Is there a gap in a qutrit chain with the moves 001 ↔ 010, 020 ↔ 200 and 110 ↔ 220?

Each site of an infinite chain has the states |0⟩, |1⟩, |2⟩, and H = Σhᵢ, where hᵢ acts on 3 consecutive sites as P₁ + P₂ + P₃ + P₄, with orthogonal projectors on
P₁: 2|001⟩ − |010⟩
P₂: |020⟩ − |200⟩
P₃: 3|110⟩ − 2|220⟩
P₄: |222⟩
Bound Δ, the infimum of the positive spectrum over all finite defects and domain walls between zero-energy states.

Lower bounds on the levels εₘ are rounded down.

The moves conserve the count N(1) + N(2). Up to period 3, the repeating patterns on which no term acts are 0, 1, 12, 012, 021, 112 and 122.

On 4 sites, h₁+h₂ splits the strings on which it acts into connected classes:
0001 0010 0100: [[4,−2,0], [−2,5,−2], [0,−2,1]]/5, eigenvalues 0, 3/5, 7/5
0011 0101 (and 8 more with this spectrum): [[4,−2], [−2,1]]/5, eigenvalues 0, 1
0020 0200 2000: [[1,−1,0], [−1,2,−1], [0,−1,1]]/2, eigenvalues 0, 1/2, 3/2
0201 2001 2010: [[5,−5,0], [−5,13,−4], [0,−4,2]]/10, characteristic polynomial x(5x² − 10x + 3), eigenvalues 0, (5 − √10)/5, (5 + √10)/5
0222 (and 2 more with this spectrum): 1
1100 2020 2200: [[18,0,−12], [0,13,−13], [−12,−13,21]]/26, characteristic polynomial x(13x² − 26x + 11), eigenvalues 0, (13 − √26)/13, (13 + √26)/13
2110 2220: [[9,−6], [−6,17]]/13, characteristic polynomial 13x² − 26x + 9, eigenvalues (13 − 2√13)/13, (13 + 2√13)/13
2222: 2

On 5 sites, h₁+h₂+h₃ has these lowest classes:
00011 00101 00110 00220 01001 01010: [[52,−26,0,0,0,0], [−26,65,0,0,−26,0], [0,0,97,−30,0,−26], [0,0,−30,20,0,0], [0,−26,0,0,65,−26], [0,0,−26,0,−26,26]]/65, characteristic polynomial x(x − 1)(8125x⁴ − 32500x³ + 41325x² − 17650x + 2192), eigenvalues 0, 0.215, 0.454, 1, 1.55, …
00201 02001 02010 20001 20010 20100: [[5,−5,0,0,0,0], [−5,18,−4,−5,0,0], [0,−4,7,0,−5,0], [0,−5,0,13,−4,0], [0,0,−5,−4,15,−4], [0,0,0,0,−4,2]]/10, characteristic polynomial x(500x⁵ − 3000x⁴ + 6395x³ − 5860x² + 2217x − 270), eigenvalues 0, 0.231, 0.505, 1.09, 1.77, …
01100 02020 02200 11000 20020 20200 22000: [[18,0,−12,0,0,0,0], [0,26,−13,0,−13,0,0], [−12,−13,21,0,0,0,0], [0,0,0,18,0,0,−12], [0,−13,0,0,26,−13,0], [0,0,0,0,−13,26,−13], [0,0,0,−12,0,−13,21]]/26, characteristic polynomial x(52x³ − 130x² + 83x − 9)(52x³ − 182x² + 187x − 53), eigenvalues 0, 0.136, 0.468, 0.833, 1.17, …
11020 11200 21100 22020 22200: [[31,−13,0,−12,0], [−13,13,0,0,0], [0,0,18,0,−12], [−12,0,0,21,−13], [0,0,−12,−13,47]]/26, characteristic polynomial 676x⁵ − 3380x⁴ + 5772x³ − 4004x² + 1089x − 81, eigenvalues 0.116, 0.432, 0.691, 1.58, …

Lower bounds. Let εₘ be the least nonzero level of m consecutive terms with open ends. Terms more than 2 apart commute, so their products are ≥ 0, and ‖h‖ ≤ 1. Squaring the block and adding its translates, as Knabe did, then gives Δ ≥ (mεₘ − 2²)/(m − 2), which no length below makes positive. A semidefinite program also looks for a γ for which H² − γH splits into positive m-term pieces and positive distant products, so Δ ≥ γ.
m | largest matrix | εₘ ≥ | in the class of | unknowns in the program | γ | seconds
3 | 7 | 0.1163 | 11020 | 28 | fails (≈ −0.66) | 0.05
4 | 21 | 0.0202 | 011001 | 172 | fails (≈ −0.46) | 0.2
5 | 46 | 0.00244 | 0000011 | – | not run | 0.1
6 | 105 | 0.00006 | 00000111 | – | not run | 0.3

Upper bounds. H maps a finite defect in such patterns only to other shapes and positions of it, and any positive level among these is at least Δ (z is the Bloch phase per step, tried at ±1). A search of hundreds of defects for low levels gave these examples:
- …111 0 111… and …111 220 111… form a closed class, which stays in place. On it 13H = [[9,−6], [−6,4]]. Here there is 1 zero mode, and the next level is 1.
- …000 1 000… only hops, in steps of 1. On it 5H = 5 − 2z − 2z⁻¹. At z = 1 this is 1/5.
- …000 2 000… only hops, in steps of 1. On it 2H = 2 − z − z⁻¹. Its rank is 0 at z = 1 but 1 at z = −1. So a band rises continuously from zero, as about 0.50 times the squared change in wave number.

Hence Δ = 0, and no block of any length could give a positive bound.